Bounds on the magnetization curve of the mixed-spin (1, 3/2) Heisenberg antiferromagnet on the rhombus-decorated square lattice

Spins 1 (A sites) and 3/2 (B sites) sit on the infinite square lattice with every bond replaced by two paths of two bonds. Its 2D cell has five sites (A, B1 to B4), and B1(0,1) is B1 shifted by (0,1) cells. Each cell's eight bonds are equivalent, with J = 1: A–B1, A–B1(0,1), A–B2, A–B2(1,0), A–B3, A–B3(−1,0), A–B4, A–B4(0,1).
H = Σ J Sᵢ·Sⱼ − h Σ Sᶻᵢ counts each bond once, with ħ = 1. Bound the ground-state energy per site e at every h ≥ 0, and the field h* at which all spins become polarized.

Decimal bounds and ranges are rounded outwards (lower ends down, upper ends up). Gaps come from the rounded bounds.

Let c be the mean of ⟨S·S⟩ over the bonds, and m that of ⟨Sᶻ⟩, which by site letter is m = (1/5)m(A) + (4/5)m(B). Then e = (8/5)c − hm. A piece with total spin T has Tᶻ ≤ T, so any rising line under its levels, plotted against T, is an operator inequality in Tᶻ. Averaged over the piece's symmetry copies, it holds for these means in any state. S₁, S₂, … are a piece's spins as listed, and a sum of spins shares its letter with its quantum number.

The bond A–B1 has levels −5/2, −1, 3/2 at T = 1/2, 3/2, 5/2, so c ≥ max[−5/2, (3/2)m(A) + (3/2)m(B) − 13/4, (5/2)m(A) + (5/2)m(B) − 19/4].
(a) On the eight-arm star {A, B1, B2, B3, B4, B1(0,1), B2(1,0), B3(−1,0), B4(0,1)}, K = S₂+…+S₉ and T = S₁+K give S₁·K = (1/2)T(T+1) − (1/2)K(K+1) − 1. Its lowest level for each T is −2, −3, −4, −5, −6, −7, −8, −9, −10, −11, −12, −13, −1, 12 at T = 0, 1, 2, 3, 4, 5, 6, 7, 8, 9, 10, 11, 12, 13, and Tᶻ averages to m(A) + 8m(B). So
  8c ≥ max[−13, 12m(A) + 96m(B) − 145, 13m(A) + 104m(B) − 157].
(b) On the square {A, A(1,0), B3, B2(1,0)} (opposite corners first), K = S₁+S₂, L = S₃+S₄ and T = K+L give K·L = (1/2)T(T+1) − (1/2)L(L+1) − (1/2)K(K+1). Its lowest level for each T is −6, −8, −6, −3, 1, 6 at T = 0, 1, 2, 3, 4, 5, and Tᶻ averages to 2m(A) + 2m(B). So
  4c ≥ max[−8, 4m(A) + 4m(B) − 10, 6m(A) + 6m(B) − 12, 8m(A) + 8m(B) − 15, 10m(A) + 10m(B) − 19].

Minimizing e under these, with c ≤ 3/2, |m(A)| ≤ 1 and |m(B)| ≤ 3/2, gives a broken line:
h | optimal c | optimal m(A), m(B) | e ≥
0 to 28/3 | −13/8 | −4/7, 81/56 | −13/5 − (73/70)h
28/3 to 12 | −3/2 | −37/84, 121/84 | −12/5 − (149/140)h
12 to 14 | −3/4 | 5/84, 121/84 | −6/5 − (163/140)h
14 to 364/25 | −1/8 | 5/14, 163/112 | −1/5 − (173/140)h
364/25 to 65/4 | 1/4 | 7/13, 19/13 | 2/5 − (83/65)h
above 65/4 | 3/2 | 1, 3/2 | 12/5 − (7/5)h
As e is concave in h, and its slope is at least −7/5, only the corners need proof, each by a positive combination of the inequalities. For example:
  h = 0: e = (8/5)c ≥ −13/5
  h = 14: e = (2/5)(2c − 3m(A) − 24m(B)) + (4/5)(c − 2m(A) − 2m(B)) ≥ −29/2 − 3 = −35/2
  h = 65/4: e = (13/35)(2c − 5m(A) − 5m(B)) + (3/28)(8c − 13m(A) − 104m(B)) ≥ −247/70 − 471/28 = −407/20

Trial states give upper bounds. In the cone state the spins have azimuth 0° at A, 180° at B1, 180° at B2, 180° at B3, 180° at B4 in every cell, and one polar angle θ. So e ≤ −(12/5) sin²θ + (12/5) cos²θ − (7/5)h cos θ, which is least at cos θ = (7/48)h, up to 1.
State 1 has A down and the rest up: c = −3/2 and m = 1, so e ≤ −12/5 − h.
State 2 has all spins up: c = 3/2 and m = 7/5, so e ≤ 12/5 − (7/5)h.

The pieces are added one at a time below. Gaps are relative to 2.400, the size of the trial energy at h = 0. The last column is what the inequalities allow once e is at most the trial energy, before that is rounded.
h | e ≥ from bonds | with (a) | with (b) | e ≤ | gap | m over its saturated value
0 | −4.000 | −2.600 | −2.600 | −2.400 (state 1) | 8.3% | ≤ 0.77
2.5 | −6.500 | −5.267 | −5.208 | −4.900 (state 1) | 13% | 0.65 to 0.78
5 | −9.000 | −7.934 | −7.815 | −7.400 (state 1) | 17% | 0.68 to 0.80
7.5 | −11.500 | −10.600 | −10.422 | −9.900 (state 1) | 22% | 0.69 to 0.84
10 | −14.000 | −13.267 | −13.043 | −12.400 (state 1) | 27% | 0.70 to 0.91
12.5 | −16.600 | −15.975 | −15.754 | −15.100 (state 2) | 27% | 0.71 to 1.00
15 | −19.600 | −18.850 | −18.754 | −18.600 (state 2) | 6.4% | 0.81 to 1.00

Above h = 65/4 the lower bound equals the polarized state's energy, so h* ≤ 65/4. The cone is lower than that state up to h = 48/7. Small tilts εu, with u = 6, −1, −1, −1, −1 on A, B1, B2, B3, B4, do better. As Σ(uᵢ − uⱼ)² is 392, they change a cell's energy by ε²/2 times hΣSᵢuᵢ² − ΣJSᵢSⱼ(uᵢ − uⱼ)² = 42h − 588, which is negative for h < 14. So 14.000 ≤ h* ≤ 16.250.